Lattice gas on a chain with the infinite-range repulsion 216/r³, altered at short range

Each site of an infinite chain holds at most one classical particle, and every pair at distance r costs V(r) = 216/r³, except that V(2) = 8. Bound the least energy per site, E₀, over all configurations of density θ = 4/11, 4/7, 2/3 or 7/10.

Bounds, including those on the terms of a sum, are rounded outwards (lower ones down, upper ones up). Gaps come from the printed bounds.

Number the particles along the chain. The distance from one to its k-th successor is an integer with mean k/θ. If a potential U is convex, Jensen's inequality says that it costs least when that distance takes only the two nearest integers. Summing over k gives Hubbard's lower bound.

Here V = 216, 8, 8, 27/8, 1.728, 1, … is not convex, as its second difference is −37/8 at r = 3. The greatest convex U below V differs from it in U(3) = 91/16.

Another bound treats distances below R exactly, by a linear program over the frequencies of R-site windows. The positive tail can be dropped, or kept as a convex potential by extending it linearly inwards. For R = 3 the extension is 69/4 and 101/8 at r = 1 and 2, which leaves 795/4 and −37/8 for the windows. Hubbard's bound on the convex part is then added to theirs.

At θ = 4/11, k = 1 to 4 cost at least (U(2) + 3U(3))/4 ≥ 6.2656, (U(5) + U(6))/2 = 1.364, (3U(8) + U(9))/4 ≥ 0.3904 and U(11) ≥ 0.1622 per particle. Each further 4 in k adds 11 to the distances, and all those terms add at least 0.2543. The sum, times θ, gives E₀ ≥ 3.0678. The most even pattern, 10100100100 repeated, has E ≤ 3.6986. Domains that repeat 10101000101000 on 7/11 and 10101000 on 4/11 of the chain do better, with E ≤ 3.1574. So Hubbard's bound leaves a gap of 2.8% of that energy. The table gives the lower bounds from windows, with their gaps.

R | tail dropped | tail kept
3 | 0.7272 (77%) | 2.4372 (23%)
6 | 2.5852 (18%) | 3.1514 (0.19%)
8 | 2.8579 (9.5%) | 3.1514 (0.19%)
10 | 2.9921 (5.2%) | 3.1534 (0.13%)

So 3.1534 ≤ E₀ ≤ 3.1574.

At θ = 4/7, k = 1 to 4 cost at least (U(1) + 3U(2))/4 = 60, (U(3) + U(4))/2 ≥ 4.5312, (3U(5) + U(6))/4 = 1.546 and U(7) ≥ 0.6297 per particle. Each further 4 in k adds 7 to the distances, and all those terms add at least 0.9925. The sum, times θ, gives E₀ ≥ 38.685. The most even pattern, 1101010 repeated, has E ≤ 39.347. Repeating 11101010101010 does better, with E ≤ 39.191. So Hubbard's bound leaves a gap of 1.3%.

R | tail dropped | tail kept
3 | 34.285 (13%) | 38.685 (1.3%)
6 | 37.934 (3.2%) | 39.147 (0.11%)
8 | 38.524 (1.7%) | 39.181 (0.026%)
10 | 38.777 (1.1%) | 39.188 (0.0077%)

So 39.188 ≤ E₀ ≤ 39.191.

At θ = 2/3, k = 1 to 2 cost at least (U(1) + U(2))/2 = 112 and U(3) ≥ 5.687 per particle. Each further 2 in k adds 3 to the distances, and all those terms add at least 5.130. The sum, times θ, gives E₀ ≥ 81.878. The most even pattern, 110 repeated, has E ≤ 83.421. Repeating 111010 does better, with E ≤ 82.658. So Hubbard's bound leaves a gap of 0.94%.

R | tail dropped | tail kept
3 | 74.666 (9.7%) | 81.878 (0.94%)
6 | 80.930 (2.1%) | 82.649 (0.011%)
8 | 81.806 (1.0%) | 82.649 (0.011%)
10 | 82.116 (0.66%) | 82.656 (0.0024%)

So 82.656 ≤ E₀ ≤ 82.658.

At θ = 7/10, k = 1 to 7 cost at least (4U(1) + 3U(2))/7 ≥ 126.8571, (U(2) + 6U(3))/7 ≥ 6.0178, (5U(4) + 2U(5))/7 ≥ 2.9044, (2U(5) + 5U(6))/7 = 1.208, (6U(7) + U(8))/7 ≥ 0.6000, (3U(8) + 4U(9))/7 ≥ 0.3501 and U(10) = 0.216 per particle. Each further 7 in k adds 10 to the distances, and all those terms add at least 0.6589. The sum, times θ, gives E₀ ≥ 97.168. The most even pattern, 1110110110 repeated, has E ≤ 98.557. Repeating 1110111010 does better, with E ≤ 98.111. So Hubbard's bound leaves a gap of 0.96%.

R | tail dropped | tail kept
3 | 89.600 (8.7%) | 97.168 (0.96%)
6 | 96.316 (1.8%) | 98.093 (0.018%)
8 | 97.168 (0.96%) | 98.110 (0.0010%)
10 | 97.497 (0.63%) | 98.110 (0.0010%)

So 98.110 ≤ E₀ ≤ 98.111, which meet to within rounding.

The linear programs took 0.6 s.